A lower bound worked in full for singlet BH₂⁻ with B–H1 at 1.5 Å, (4e, 4o)

The model geometry, chosen for the singlet, is C2v, with these bond lengths in Å: each B–H 1.28. Angle: H1–B–H2 97°. From there B–H1 is set to 1.5 Å, the pieces moving rigidly. H is the Coulomb Hamiltonian of 4 electrons in the 4 natural orbitals of a ¹A′ CASSCF/cc-pVTZ solution, with 2 inner orbitals (2 a′) kept full.

Orbitals (Cs labels; main atomic weights):
1 (a′): σ(B–H1); H1 1s 58%, B 2p 30%
2 (a′): on B; B 2s 52%, B 2p 43%
3 (a″): B 2pπ
4 (a′): σ*(B–H1); B 2p 47%, H1 1s 40%

With E_pq = Σ_σ a†_pσ a_qσ, and leaving out the constant energy of the nuclei and inner orbitals, H = Σ h_pq E_pq + ½ Σ (pq|rs)(E_pq E_rs − δ_qr E_ps). The integrals below, rounded to whole millihartrees (mEh), define this finite model, whose lower bounds say nothing about the continuum. Those not related to them by permutation symmetry are zero.
h₁₁ = −1326, h₂₂ = −1081, h₃₃ = −954, h₄₄ = −842, h₁₂ = 83, h₁₄ = 59, h₂₄ = −64
(11|11) = 535, (22|22) = 445, (33|33) = 455, (44|44) = 543, (11|22) = 296, (11|33) = 316, (11|44) = 518, (22|33) = 423, (22|44) = 334, (33|44) = 351
(12|12) = 16, (13|13) = 13, (14|14) = 134, (23|23) = 86, (24|24) = 32, (34|34) = 14
(11|12) = 2, (11|14) = 55, (11|24) = 57, (12|14) = 29, (12|22) = −25, (12|24) = −7, (12|33) = −27, (12|44) = 1, (13|23) = −19, (13|34) = −11, (14|22) = −62, (14|24) = 17, (14|33) = −71, (14|44) = 43, (22|24) = −19, (23|34) = 6, (24|33) = −7, (24|44) = 47

Enclose its lowest singlet energy E by a trial state and a certificate short enough to check.

Energy bounds are rounded outwards (lower ones down, upper ones up), and floors on eigenvalues and the certificate's constant are rounded down. Gaps come from the printed energies.

The determinant Φ with occupations |2200⟩ has E₀ = 2h₁₁ + 2h₂₂ + (11|11) + (22|22) + 4(11|22) − 2(12|12) = −2682. These orthogonal functions have its spin:
E₃₂²Φ/2, with coupling to Φ (23|23) = 86, lies −2h₂₂ + 2h₃₃ − (22|22) + (33|33) − 4(11|22) + 4(11|33) + 2(12|12) − 2(13|13) = 350 above it
E₄₁²Φ/2, with coupling to Φ (14|14) = 134, lies −2h₁₁ + 2h₄₄ − (11|11) + (44|44) − 4(11|22) + 4(22|44) + 2(12|12) − 2(24|24) = 1096 above it
E₃₁²E₄₂²Φ/4, with coupling to Φ 0
E₄₁E₄₂Φ, with squared norm 2 and coupling to Φ 2(14|24) = 34
E₄₂²Φ/2, with coupling to Φ (24|24) = 32
On Φ and these, H − E₀ has the lower triangle [0; 86, 350; 134, 0, 1096; 0, 134, 86, 1464; 34, 0, −86, 38, 1968; 32, 14, 16, 13, −140, 1228]. The coefficients 1, −0.23, −0.12, 0.03, −0.02, −0.02 give E ≤ −2682 − 40.3154/1.0694 ≤ −2719.69. Full CI, which is numerically exact, gives E ≤ −2720.084, so the correlation energy E₀ − E is 38.084 mEh.

On 4 electrons, H is a sum over pairs of K = (h + h′)/3 + v, where h and h′ act on the pair's two electrons and v is their repulsion. A singlet has on average 3 singlet and 3 triplet pairs. Each costs at least K's lowest eigenvalue for its spin (the D condition). The normalized pair 11 has 2×(−1326)/3 + 535 = −349.0, and 12 has (−1326 − 1081)/3 + 296 ± 16. Here are K's blocks, as rounded lower triangles, each with a floor on its eigenvalues that was proved by exact elimination.
Singlet 11, 12, 14, 22, 24, 33, 44: [−349.0; 42.0, −490.3; 105.6, 64.7, −70.7; 16.0, 3.8, −9.9, −275.7; 41.0, −49.3, 45.7, −57.0, −275.0; 13.0, −26.9, −15.6, 86.0, 8.5, −181.0; 134.0, 24.0, 88.6, 32.0, 36.3, 14.0, −18.3] ≥ −522.7
Singlet 13, 23, 34: [−431.0; −18.3, −169.3; −62.3, −22.3, −233.7] ≥ −451.1
Triplet 12, 14, 24: [−522.3; 6.7, −338.7; 35.3, 11.7, −339.0] ≥ −529.1
Triplet 13, 23, 34: [−457.0; 19.7, −341.3; 40.3, 34.3, −261.7] ≥ −466.4
So E ≥ −3×522.7 − 3×529.1 = −3155.4, a gap of 1143% of the correlation energy.

Holes give the Q condition. The full shell has the Fock elements F₁₁ = −1326 + 535 + 2×296 − 16 + 2×316 − 13 + 2×518 − 134 = 1306, F₂₂ = −1081 + 445 + 2×296 − 16 + 2×423 − 86 + 2×334 − 32 = 1336, F₃₃ = −954 + 455 + 2×316 − 13 + 2×423 − 86 + 2×351 − 14 = 1568, F₄₄ = −842 + 543 + 2×518 − 134 + 2×334 − 32 + 2×351 − 14 = 1927, F₁₂ = 10, F₁₄ = −91 and F₂₄ = 29, and the energy tr(h + F) = 1934. Its 4 holes have −F for h and the same repulsion, and form 3 singlet and 3 triplet pairs.
Singlet 11, 12, 14, 22, 24, 33, 44: [−335.7; −1.9, −568.7; 120.7, 76.3, −425.7; 16.0, −40.1, −9.9, −445.7; 41.0, −38.7, 14.7, −40.5, −721.7; 13.0, −26.9, −15.6, 86.0, 8.5, −590.3; 134.0, 24.0, 103.7, 32.0, 52.8, 14.0, −741.7] ≥ −821.3
Singlet 13, 23, 34: [−629.0; −49.3, −459.0; −51.7, −10.7, −800.0] ≥ −816.1
Triplet 12, 14, 24: [−600.7; 18.3, −693.7; 24.7, −19.3, −785.7] ≥ −793.7
Triplet 13, 23, 34: [−655.0; −11.3, −631.0; 29.7, 22.7, −828.0] ≥ −835.9
So E ≥ 1934 − 3×821.3 − 3×835.9 = −3037.6, a gap of 834%.

Subtracting squares first does better. Let γ_pq = ⟨E_pq⟩ and Γ_pq,rs = Σ_στ ⟨a†_pσ a†_qτ a_sτ a_rσ⟩ = Γ_qp,sr = Γ_rs,pq in a real state, so that ⟨H⟩ = Σ h_pq γ_pq + ½ Σ (pr|qs) Γ_pq,rs. ‖B‖² is ⟨B†B⟩ summed over any spin components, P†_pq = a†_p↑a†_q↓ + a†_q↑a†_p↓ (one term if p = q), T†_pq creates a normalized triplet pair, and σ_pq = a†_p σ a_q with Pauli's matrices.
s₁ = ‖P†₂₂ + 0.43P†₁₁ + 0.22P†₃₃ + 0.14P†₄₄‖² = 1.2529 − 0.1849γ₁₁ − γ₂₂ − 0.0484γ₃₃ − 0.0196γ₄₄ + 0.09245Γ₁₁,₁₁ + 0.5Γ₂₂,₂₂ + 0.0242Γ₃₃,₃₃ + 0.0098Γ₄₄,₄₄ + 0.43Γ₁₁,₂₂ + 0.0946Γ₁₁,₃₃ + 0.0602Γ₁₁,₄₄ + 0.22Γ₂₂,₃₃ + 0.14Γ₂₂,₄₄ + 0.0308Γ₃₃,₄₄
s₂ = ‖P†₁₁ + 0.74P†₁₄ + 0.38P†₁₂ + 0.17P†₄₄‖² = 2.4129 − 1.692γ₁₁ − 0.1444γ₂₂ − 0.5765γ₄₄ − 0.76γ₁₂ − 1.7316γ₁₄ − 0.5624γ₂₄ + 0.5Γ₁₁,₁₁ + 0.1444Γ₁₂,₁₂ + 0.1444Γ₁₂,₂₁ + 0.5476Γ₁₄,₁₄ + 0.5476Γ₁₄,₄₁ + 0.01445Γ₄₄,₄₄ + 0.76Γ₁₁,₁₂ + 1.48Γ₁₁,₁₄ + 0.17Γ₁₁,₄₄ + 0.5624Γ₁₂,₁₄ + 0.5624Γ₁₂,₄₁ + 0.1292Γ₁₂,₄₄ + 0.2516Γ₁₄,₄₄
s₃ = ‖P†₁₁ − 0.44P†₂₂ + 0.11P†₄₄ − 0.03P†₃₃‖² = 1.2066 − γ₁₁ − 0.1936γ₂₂ − 0.0009γ₃₃ − 0.0121γ₄₄ + 0.5Γ₁₁,₁₁ + 0.0968Γ₂₂,₂₂ + 0.00045Γ₃₃,₃₃ + 0.00605Γ₄₄,₄₄ − 0.44Γ₁₁,₂₂ − 0.03Γ₁₁,₃₃ + 0.11Γ₁₁,₄₄ + 0.0132Γ₂₂,₃₃ − 0.0484Γ₂₂,₄₄ − 0.0033Γ₃₃,₄₄
s₄ = ‖T†₁₄ + 0.52T†₁₂‖² = 3.8112 − 1.9056γ₁₁ − 0.4056γ₂₂ − 1.5γ₄₄ − 1.56γ₂₄ + 0.1352Γ₁₂,₁₂ − 0.1352Γ₁₂,₂₁ + 0.5Γ₁₄,₁₄ − 0.5Γ₁₄,₄₁ + 0.52Γ₁₂,₁₄ − 0.52Γ₁₂,₄₁
s₅ = ‖σ₂₂ − 0.72σ₁₂‖² = 4.5552γ₂₂ − 1.0368Γ₁₂,₁₂ − 0.5184Γ₁₂,₂₁ − 3Γ₂₂,₂₂ + 4.32Γ₁₂,₂₂
s₆ = ‖E₂₃ − 0.75E₁₃ + 0.29E₃₂‖² = 0.0841γ₂₂ + 1.5625γ₃₃ + 0.5625Γ₁₃,₃₁ + 1.0841Γ₂₃,₃₂ − 0.435Γ₁₂,₃₃ − 1.5Γ₁₃,₃₂ + 0.58Γ₂₂,₃₃
s₇ = ‖P†₁₂ − 0.85P†₁₁ + 0.65P†₁₄ − 0.06P†₄₄‖² = 3.5711 − 2.145γ₁₁ − γ₂₂ − 0.4261γ₄₄ + 1.7γ₁₂ + 1.183γ₁₄ − 1.3γ₂₄ + 0.36125Γ₁₁,₁₁ + Γ₁₂,₁₂ + Γ₁₂,₂₁ + 0.4225Γ₁₄,₁₄ + 0.4225Γ₁₄,₄₁ + 0.0018Γ₄₄,₄₄ − 1.7Γ₁₁,₁₂ − 1.105Γ₁₁,₁₄ + 0.051Γ₁₁,₄₄ + 1.3Γ₁₂,₁₄ + 1.3Γ₁₂,₄₁ − 0.12Γ₁₂,₄₄ − 0.078Γ₁₄,₄₄
s₈ = ‖σ₁₄ − 0.15σ₂₁ − 0.15σ₄₁ + 0.12σ₂₂‖² = 0.135γ₁₁ + 0.0432γ₂₂ + 3γ₄₄ − 0.108γ₁₂ − 0.045Γ₁₂,₁₂ − 0.0225Γ₁₂,₂₁ − 2.045Γ₁₄,₁₄ − 1.0225Γ₁₄,₄₁ − 0.0432Γ₂₂,₂₂ + 0.9Γ₁₁,₂₄ + 0.9Γ₁₁,₄₄ − 0.09Γ₁₂,₁₄ + 0.108Γ₁₂,₂₂ − 0.408Γ₁₂,₂₄ − 0.045Γ₁₂,₄₁ − 0.204Γ₁₂,₄₂
s₉ = ‖σ₂₃ − 0.85σ₁₃ − 0.3σ₃₂‖² = 0.27γ₂₂ + 5.1675γ₃₃ − 1.445Γ₁₃,₁₃ − 0.7225Γ₁₃,₃₁ − 2.18Γ₂₃,₂₃ − 1.09Γ₂₃,₃₂ − 1.53Γ₁₂,₃₃ + 3.4Γ₁₃,₂₃ + 1.7Γ₁₃,₃₂ + 1.8Γ₂₂,₃₃

In ⟨H⟩ − 165s₁ − 146s₂ − 130s₃ − 85.5s₄ − 7.1s₅ − 34.3s₆ − 14s₇ − 41s₈ − 14.3s₉, these coefficients change:
constant: −1.2529×165 − 2.4129×146 − 1.2066×130 − 3.8112×85.5 − 3.5711×14 ≥ −1091.73
γ₁₁: −1326 + 0.1849×165 + 1.692×146 + 130 + 1.9056×85.5 + 2.145×14 − 0.135×41 ≈ −731.04
γ₂₂: −1081 + 165 + 0.1444×146 + 0.1936×130 + 0.4056×85.5 − 4.5552×7.1 − 0.0841×34.3 + 14 − 0.0432×41 − 0.27×14.3 ≈ −861.93
γ₃₃: −954 + 0.0484×165 + 0.0009×130 − 1.5625×34.3 − 5.1675×14.3 ≈ −1073.39
γ₄₄: −842 + 0.0196×165 + 0.5765×146 + 0.0121×130 + 1.5×85.5 + 0.4261×14 − 3×41 ≈ −741.81
γ₁₂: 166 + 0.76×146 − 1.7×14 + 0.108×41 ≈ 257.59
γ₁₄: 118 + 1.7316×146 − 1.183×14 ≈ 354.25
γ₂₄: −128 + 0.5624×146 + 1.56×85.5 + 1.3×14 ≈ 105.69
Γ₁₁,₁₁: 267.5 − 0.09245×165 − 0.5×146 − 0.5×130 − 0.36125×14 ≈ 109.19
Γ₁₂,₁₂: 296 − 0.1444×146 − 0.1352×85.5 + 1.0368×7.1 − 14 + 0.045×41 ≈ 258.56
Γ₁₂,₂₁: 16 − 0.1444×146 + 0.1352×85.5 + 0.5184×7.1 − 14 + 0.0225×41 ≈ −2.92
Γ₁₃,₁₃: 316 + 1.445×14.3 ≈ 336.66
Γ₁₃,₃₁: 13 − 0.5625×34.3 + 0.7225×14.3 ≈ 4.04
Γ₁₄,₁₄: 518 − 0.5476×146 − 0.5×85.5 − 0.4225×14 + 2.045×41 ≈ 473.23
Γ₁₄,₄₁: 134 − 0.5476×146 + 0.5×85.5 − 0.4225×14 + 1.0225×41 ≈ 132.81
Γ₂₂,₂₂: 222.5 − 0.5×165 − 0.0968×130 + 3×7.1 + 0.0432×41 ≈ 150.49
Γ₂₃,₂₃: 423 + 2.18×14.3 ≈ 454.17
Γ₂₃,₃₂: 86 − 1.0841×34.3 + 1.09×14.3 ≈ 64.4
Γ₃₃,₃₃: 227.5 − 0.0242×165 − 0.00045×130 ≈ 223.45
Γ₄₄,₄₄: 271.5 − 0.0098×165 − 0.01445×146 − 0.00605×130 − 0.0018×14 ≈ 266.96
Γ₁₁,₁₂: 4 − 0.76×146 + 1.7×14 = −83.16
Γ₁₁,₁₄: 110 − 1.48×146 + 1.105×14 = −90.61
Γ₁₁,₂₂: 16 − 0.43×165 + 0.44×130 = 2.25
Γ₁₁,₂₄: 58 − 0.9×41 = 21.1
Γ₁₁,₃₃: 13 − 0.0946×165 + 0.03×130 ≈ 1.29
Γ₁₁,₄₄: 134 − 0.0602×165 − 0.17×146 − 0.11×130 − 0.051×14 − 0.9×41 ≈ 47.33
Γ₁₂,₁₄: 114 − 0.5624×146 − 0.52×85.5 − 1.3×14 + 0.09×41 ≈ −27.08
Γ₁₂,₂₂: −50 − 4.32×7.1 − 0.108×41 = −85.1
Γ₁₂,₂₄: −14 + 0.408×41 ≈ 2.73
Γ₁₂,₃₃: −38 + 0.435×34.3 + 1.53×14.3 ≈ −1.2
Γ₁₂,₄₁: 58 − 0.5624×146 + 0.52×85.5 − 1.3×14 + 0.045×41 ≈ 3.99
Γ₁₂,₄₂: −124 + 0.204×41 ≈ −115.64
Γ₁₂,₄₄: 34 − 0.1292×146 + 0.12×14 ≈ 16.82
Γ₁₃,₂₃: −54 − 3.4×14.3 = −102.62
Γ₁₃,₃₂: −38 + 1.5×34.3 − 1.7×14.3 = −10.86
Γ₁₄,₄₄: 86 − 0.2516×146 + 0.078×14 ≈ 50.36
Γ₂₂,₃₃: 86 − 0.22×165 − 0.0132×130 − 0.58×34.3 − 1.8×14.3 = 2.35
Γ₂₂,₄₄: 32 − 0.14×165 + 0.0484×130 ≈ 15.19
Γ₃₃,₄₄: 14 − 0.0308×165 + 0.0033×130 ≈ 9.35
Sharing each, unrounded, among its equal moments gives new integrals, and a new K.
Singlet 11, 12, 14, 22, 24, 33, 44: [−268.98; 1.91, −275.34; 19.43, 6.07, 115.09; 2.25, 0.54, −9.90, −273.65; 14.92, 2.59, 60.93, −1.96, −168.58; 1.29, −0.85, −15.56, 2.35, 8.49, −268.69; 47.33, 11.89, 119.11, 15.19, 91.38, 9.35, 39.38] ≥ −276.19
Singlet 13, 23, 34: [−260.77; −13.81, −126.53; −22.96, 16.62, −240.06] ≥ −275.66
Triplet 12, 14, 24: [−269.50; 2.08, −150.53; 0.14, 26.93, −232.58] ≥ −269.55
Triplet 13, 23, 34: [−268.85; −2.95, −255.33; 0.96, −4.62, −268.06] ≥ −269.57
So E ≥ −1091.73 − 3×276.19 − 3×269.57 = −2729.01, a gap of 23%, and with the short trial state −2729.01 ≤ E ≤ −2719.69.

What each square buys, with the weights optimized afresh each time:
square | E ≥ with those up to it | E ≥ with all but it
s₁ | −3006 | −2880.0
s₂ | −2895.7 | −2883.2
s₃ | −2831.8 | −2843.6
s₄ | −2808.9 | −2810.9
s₅ | −2774.6 | −2774.2
s₆ | −2759.0 | −2755.1
s₇ | −2746.9 | −2743.7
s₈ | −2737.3 | −2741.2
s₉ | −2728.3 | −2737.3

A semidefinite program over all squares of aa, a†a† and a†a (DQG) certifies −2720.695 (a gap of 1.6%, in 0.06 s). Adding T1 and T2′, the sums of two squares of cubic operators whose three-electron terms cancel, gives −2720.085 (exact but for rounding).